Anisotropic chiral Rabi model with a cross-Kerr term: lowest level of a sector

A doublet (σz = ±1, σ₊ = σ₋† = |↑⟩⟨↓|) couples to untruncated oscillators a and b. In units of a's quantum,
H = a†a + 0.75b†b + 2.5σz + 0.1a†a b†b + 0.4(aσ₊ + a†σ₋) + 1.5(b†σ₊ + bσ₋).
Enclose the lowest energy E among the states that H connects to |0,0,↓⟩ (no quanta in a, none in b).

Bounds are rounded outwards (lower ones down, upper ones up). Gaps, misses and percentage errors come from the printed numbers.

aσ₊ annihilates |0,0,↓⟩, and b†σ₊ and a†σ₋ alternately generate |0,0,↓⟩, |0,1,↑⟩, |1,1,↓⟩, |1,2,↑⟩, |2,2,↓⟩, …. In this chain d(n) = ⟨n|H|n⟩ and β(n) = ⟨n−1|H|n⟩², counting sites from 0.
|j,j,↓⟩: d(2j) = j + 0.75j − 2.5 + 0.1j² = 0.1j² + 1.75j − 2.5, β(2j) = 0.16j.
|j,j+1,↑⟩: d(2j+1) = j + 0.75(j+1) + 2.5 + 0.1j(j+1) = 0.1j² + 1.85j + 3.25, β(2j+1) = 2.25(j+1).
Thus d = −2.5, 3.25, −0.65, 5.2, 1.4, 7.35, 3.65, 9.7, … and β = 0, 2.25, 0.16, 4.5, 0.32, 6.75, 0.48, 9, ….

For any weight q > 0, a link can lower the energy by at most qψ(n)² + (β/q)ψ(n−1)², by a completed square. So H ≥ diag R, with R(n) = d(n) − q(n) − β(n+1)/q(n+1) and q(0) = 0. The weights q(2j) = j and q(2j+1) = 3(j+1) give
R(2j) = 0.1j² + 1.75j − 2.5 − j − 0.75 = 0.1j² + 0.75j − 3.25,
R(2j+1) = 0.1j² + 1.85j + 3.25 − 3(j+1) − 0.16 = 0.1j² − 1.15j + 0.09.
So R = −3.25, 0.09, −2.4, −0.96, −1.35, … and E ≥ R(0) = −3.25.

Now keep sites 0 to 3 exact. For the tail, q(2j) = 1.25j and q(2j+1) = 2.5(j+1) give
R(2j) = 0.1j² + 1.75j − 2.5 − 1.25j − 0.9 = 0.1j² + 0.5j − 3.4,
R(2j+1) = 0.1j² + 1.85j + 3.25 − 2.5(j+1) − 0.128 = 0.1j² − 0.65j + 0.622.
Beyond site 3, R(n) ≥ R(4) = −2 ≥ x = −2.875, so there the pivots of H − x, eliminated inwards by p(n) = d(n) − x − β(n+1)/p(n+1), are at least q(n). From q(4) = 2.5, rounding down:
p(3): 8.075 − 0.32/2.5 → 7.947
p(2): 2.225 − 4.5/7.947 → 1.658
p(1): 6.125 − 0.16/1.658 → 6.028
p(0): 0.375 − 2.25/6.028 → 0.001
All are positive, so E ≥ −2.875. The state ψ = (50, −12, 3, −1) has Σψ² = 2654 and Σdψ² = −6250 + 468 − 5.85 + 5.2 = −5782.65, and the links subtract 2(600√2.25 + 36√0.16 + 3√4.5) ≥ 1841.5, so ⟨H⟩ ≤ (−5782.65 − 1841.5)/2654 ≤ −2.872.

The coupling lowers the level by S = d(0) − E ≈ 0.373. Each row is a separate certificate, whose pivots keep more digits than the worked ones.
last site kept | lower (pivots) | upper (chain cut there) | gap/S | time
1 | −2.8752 | −2.8677 | 0.020 | 2 ms
2 | −2.8748 | −2.8719 | 0.0078 | 3 ms
3 | −2.873335 | −2.873303 | 8.6e-5 | 3 ms
4 | −2.8733263 | −2.8733214 | 1.3e-5 | 3 ms
5 | −2.873324772 | −2.873324722 | 1.3e-7 | 3 ms

The bound −3.25 misses by 101% of S, of which 52% is ⟨R⟩ − R(0) and 48% the dropped squares. Uncertified, ⟨a†a⟩ ≈ 0.00363, ⟨b†b⟩ ≈ 0.0620 and ⟨σz⟩ ≈ −0.883.

Second-order perturbation theory about site 0 gives −2.5 − 2.25/5.75 ≈ −2.89130, which is too low by 4.8% of S. Fourth order adds (2.25/5.75²)(2.25/5.75 − 0.16/1.85) ≈ 0.02074, and the sum, −2.87056, is too high by 0.74% of S.

With the couplings scaled by λ, new round weights, and the miss and S taken from each row's upper bound:
λ | bound from the least R | E | its miss/S
0.25 | −2.5563 | [−2.5244, −2.5243] | 132%
0.5 | −2.7250 | [−2.5966, −2.5965] | 133%
1.5 | −4.525 | [−3.304, −3.303] | 152%
2 | −5.50 | [−3.88, −3.87] | 119%
3 | −9.25 | [−5.63, −5.62] | 116%